Enclosing the natural occupation numbers of 3-chlorothiophene

3-Chlorothiophene, C₄H₃ClS, is the planar ring S–CH–C(Cl)–CH–CH, numbered 1 to 5 in that order, with Cl6 on C3. The ring atoms lie on a circle in the yz plane, with z pointing from its centre to S1 and numbers increasing from +z towards +y, and outside bonds are radial. It has S1–C2 = 1.72, C2–C3 = 1.38, C3–C4 = 1.42, C4–C5 = 1.38, C5–S1 = 1.72, C3–Cl6 = 1.74 and C–H = 1.09 Å. Ĥ is the Coulomb Hamiltonian of 8 π electrons (52 more are frozen) in 6 orbitals: π₁² π₂² π₃² π₄² of Hartree–Fock (RHF) in cc-pVDZ, and the 2 virtual π combinations closest to the STO-3G space. Its rounded integrals define a finite-basis problem, not the continuum one. Energies are in mEh, with totals counted from E(RHF) = −1010.227 Eh. The Fock levels are π₁ −558 (25% on C3), π₂ −478 (66% on Cl6), π₃ −350, π₄ −335 (29% on C2), π₅ 199 and π₆ 333 (38% on C4). Percentages are uncertified weights of orbitals on atoms and, below, of vectors in excitations i → a of the RHF determinant (only the largest are listed).

ψ is the lowest of 105 ¹A′ states (in Cs), and n₁ ≥ … ≥ n₆ are the eigenvalues of its spin-summed one-electron density matrix. Given sharp floors L under its energy and β under the next level, bound them from the energies E and occupations of trial states φ: Ritz vectors in the Hartree–Fock determinant's Krylov spaces. Bounds are rounded outwards. Widths are taken from the printed bounds; other table entries, intermediate steps and diagnostics use unrounded values.

As an exception, sums of occupations come from their rounded bounds. The margin (±) from Weyl's inequality is rounded up.

The second ¹A′ level (42% π₃ → π₅), rounded down, is β = 242. A verified Cholesky factorization of Ĥ − β plus a rank-one term proves that only ψ lies below it (this step needs the whole matrix, and is not timed below). A converged Temple bound gives L ≈ −46.757. By Eckart, the angle between φ and ψ has sin²θ ≤ (E − L)/(β − L). Half of any orbital's occupation is a probability, sin²α, and no measurement separates two states by more than their angle, so α moves by at most θ. By min–max this holds for each n_k.

Krylov 2 lies 4.5460 above L, so θ ≤ arcsin √(4.5460/288.757) ≈ 0.1259. Its n₅ = 0.0496 has α = 0.1581, so ψ's lies between 2 sin²(0.1581 − θ) and 2 sin²(0.1581 + θ), in [0.002, 0.157]. Its n₄ = 1.9532 has α = 1.4172, so ψ's lies between 2 sin²(1.4172 − θ) and 2 sin²(1.4172 + θ), in [1.847, 1.999]. Weyl's inequality with the trace distance gives only n₅ = 0.0496 ± 0.251, which does not even prove it positive. The last column divides by the uncertified true n₅ = 0.0777.
φ | dimension | ms to find φ | E − L | θ ≤ | true θ (uncertified) | n₄ of φ | of ψ | n₅ of φ | of ψ | width/n₅
RHF | 1 | <0.1 | 46.8 | 0.415 | 0.25 | 2 | [1.676, 2] | 0 | [0, 0.324] | 4.2
Krylov 2 | 2 | 0.2 | 4.55 | 0.126 | 0.078 | 1.9532 | [1.847, 1.999] | 0.0496 | [0.002, 0.157] | 2.0
Krylov 4 | 4 | 0.3 | 0.156 | 0.0233 | 0.016 | 1.9275 | [1.909, 1.944] | 0.0748 | [0.058, 0.094] | 0.46
Krylov 6 | 6 | 0.4 | 0.0112 | 0.00623 | 0.0044 | 1.9246 | [1.9197, 1.9293] | 0.0776 | [0.0728, 0.0825] | 0.12
Krylov 8 | 8 | 0.6 | 0.000394 | 0.00117 | 0.00080 | 1.9244 | [1.9235, 1.9254] | 0.0777 | [0.0768, 0.0787] | 0.024

With Krylov 8's θ ≤ 0.00117:
occupation | φ's natural orbital | in φ | α | in ψ
n₁ | 63% π₂ | 1.9998 | 1.5609 | [1.999754, 1.999847]
n₂ | 32% π₂ | 1.9946 | 1.5189 | [1.99437, 1.99487]
n₃ | 44% π₁ | 1.9543 | 1.4191 | [1.9536, 1.9551]
n₄ | 70% π₄ | 1.9244 | 1.3752 | [1.9235, 1.9254]
n₅ | 100% π₅ | 0.0777 | 0.1985 | [0.0768, 0.0787]
n₆ | 100% π₆ | 0.0491 | 0.1573 | [0.0483, 0.0498]

The weak occupations, from n₅ on, add up to [0.1251, 0.1285], while 8 less the others gives [0.1247, 0.1288]. Between 0.02 and 1.98, a common rule for choosing active orbitals, lie n₃ to n₆, and provably no others. Lowering L by 0.1 would widen n₅ to [0.063, 0.093], by 1 to [0.038, 0.130] and by 10 to [0.0004, 0.2786].